Free energy of the spin-½ XYZ model on the hyperoctagon lattice at T = 10

The infinite hyperoctagon lattice has sites A, B, C and D in each cell (x,y,z). The bonds are A–B, A–C(1,0,0), A–D(0,0,−1), B–C, B–D, C–D(0,1,0) and their translates, where a bare letter means cell 0. Each site has Pauli matrices X, Y, Z, and H is the sum of −XᵢXⱼ + 2 YᵢYⱼ − 3 ZᵢZⱼ over bonds. Bound f = −T ln tr e^(−H/T) per site.

Bounds are rounded outwards (lower ones down, upper ones up). Gaps and their scale Δ come from the printed numbers, and Δ is rounded up.

Cover the lattice with copies of a tile of N sites. The product of their Gibbs states gives Nf ≤ −T ln tr e^(−H_tile/T) + ⟨cut bonds⟩ (Gibbs–Bogoliubov). For a lower bound, put bonds related by H's symmetries in one class, and divide each coupling in the tile by the share of its class that the tiles keep. H is then the mean of that tiling's symmetric images, and as f is concave in H, Nf is at least the scaled tile's free energy.

The tile 1 = A, 2 = B, 3 = C, 4 = D has these levels.
even number of ↓: −4 − 2√13, −2 − 2√19, 2 (×2), −4 + 2√13, 4 (×2), −2 + 2√19
odd number of ↓: −2√21, −6 (×2), 0 (×2), 6 − 2√3, 2√21, 6 + 2√3
The trace is e^(1.12) + e^(1.07) + e^(0.92) + 2e^(3/5) + 2 + … ≈ 19.9119, and the cut bonds average zero, so f ≤ −7.4782. Scaling 1–2, 2–3, 2–4 by 2 makes the trace e^(2.24) + e^(2.14) + e^(1.83) + 2e^(6/5) + 2 + … ≈ 36.776, so f ≥ −9.0122.

These are the bounds from the most compact tiles found, with times that leave out that search.
N | bonds kept | f ≥ | f ≤ | time
4 | 3 of 6 | −9.0122 | −7.4782 | <0.01 s
8 | 7 of 12 | −8.7395 | −7.5672 | 0.03 s

Now order the sites by z, then y, then x, then letter. Give each a shield, a few earlier sites, and let h be its bonds to earlier sites. By strong subadditivity, f is at least the mean over sites of ⟨h⟩ − T[S(site and shield) − S(shield)]. Each term alone is at least −T ln λmax(R), where R is e^(−h/T) traced over the site.
A has the earlier neighbour D(0,0,−1), and R = 2.156. Its shield then grows by C(0,−1,0), A(−1,0,0), C(1,−1,0).
B has the earlier neighbour A, and R = 2.156. Its shield then grows by C(0,−1,0), A(−1,0,0), D(0,1,−1).
C has the earlier neighbours B, A(−1,0,0), and R has eigenvalues 2.000, 2.243, 2.453, 2.579. Its shield then grows by D(0,1,−1), D(−1,1,−1).
D has the earlier neighbours B, C(0,−1,0), and R has eigenvalues 2.000, 2.243, 2.453, 2.579. Its shield then grows by D(−1,0,0), D(−1,−1,0).
So −(5/2) ln(2.156 × 2.156 × 2.579 × 2.579) gives f ≥ −8.58. The Markov entropy decomposition instead minimizes that mean over density matrices that agree wherever their images under H's symmetries overlap, with shields grown to k sites. Its gap to the best tiling's f ≤ −7.5672 is given relative to Δ = 1.12, the most that the best lower bound lets f lie below −T ln 2.
k | unknown averages | f ≥ | gap/Δ | time
1 | 6 | −8.3074 | 66% | 0.1 s
2 | 12 | −8.0756 | 45% | 0.07 s
3 | 108 | −8.0473 | 43% | 0.2 s
4 | 450 | −8.0449 | 43% | 1 s

These are some uncertified averages in the density matrices that attain those bounds, with a dash where none of them holds the sites.
average | k = 1 | k = 2 | k = 4
⟨XX⟩ on A, B | 0.154 | 0.151 | 0.151
⟨YY⟩ on A, B | −0.239 | −0.220 | −0.219
⟨ZZ⟩ on A, B | 0.398 | 0.331 | 0.306
⟨ZZ⟩ on A, C(0,−1,0) | – | 0.187 | 0.032
⟨ZZ⟩ on D(0,0,−1), C(0,−1,0) | – | 0.490 | 0.031
⟨ZZ⟩ on B, C(0,−1,0) | 0.683 | 0.196 | 0.089

With translations as the only lattice symmetry, k = 3 gives −8.0611. For comparison, the high-temperature series −T ln 2 − (21/2)T⁻¹ − 9T⁻² + (245/4)T⁻³ is no bound. It is set beside the bounds on f here.
T | k = 3 ≥ | tiles ≤ | series
40 | −27.994 | −27.881 | −27.993
20 | −14.408 | −14.178 | −14.403
10 | −8.048 | −7.567 | −8.010
5 | −5.723 | −4.667 | −5.436
5/2 | −5.522 | −3.642 | −3.453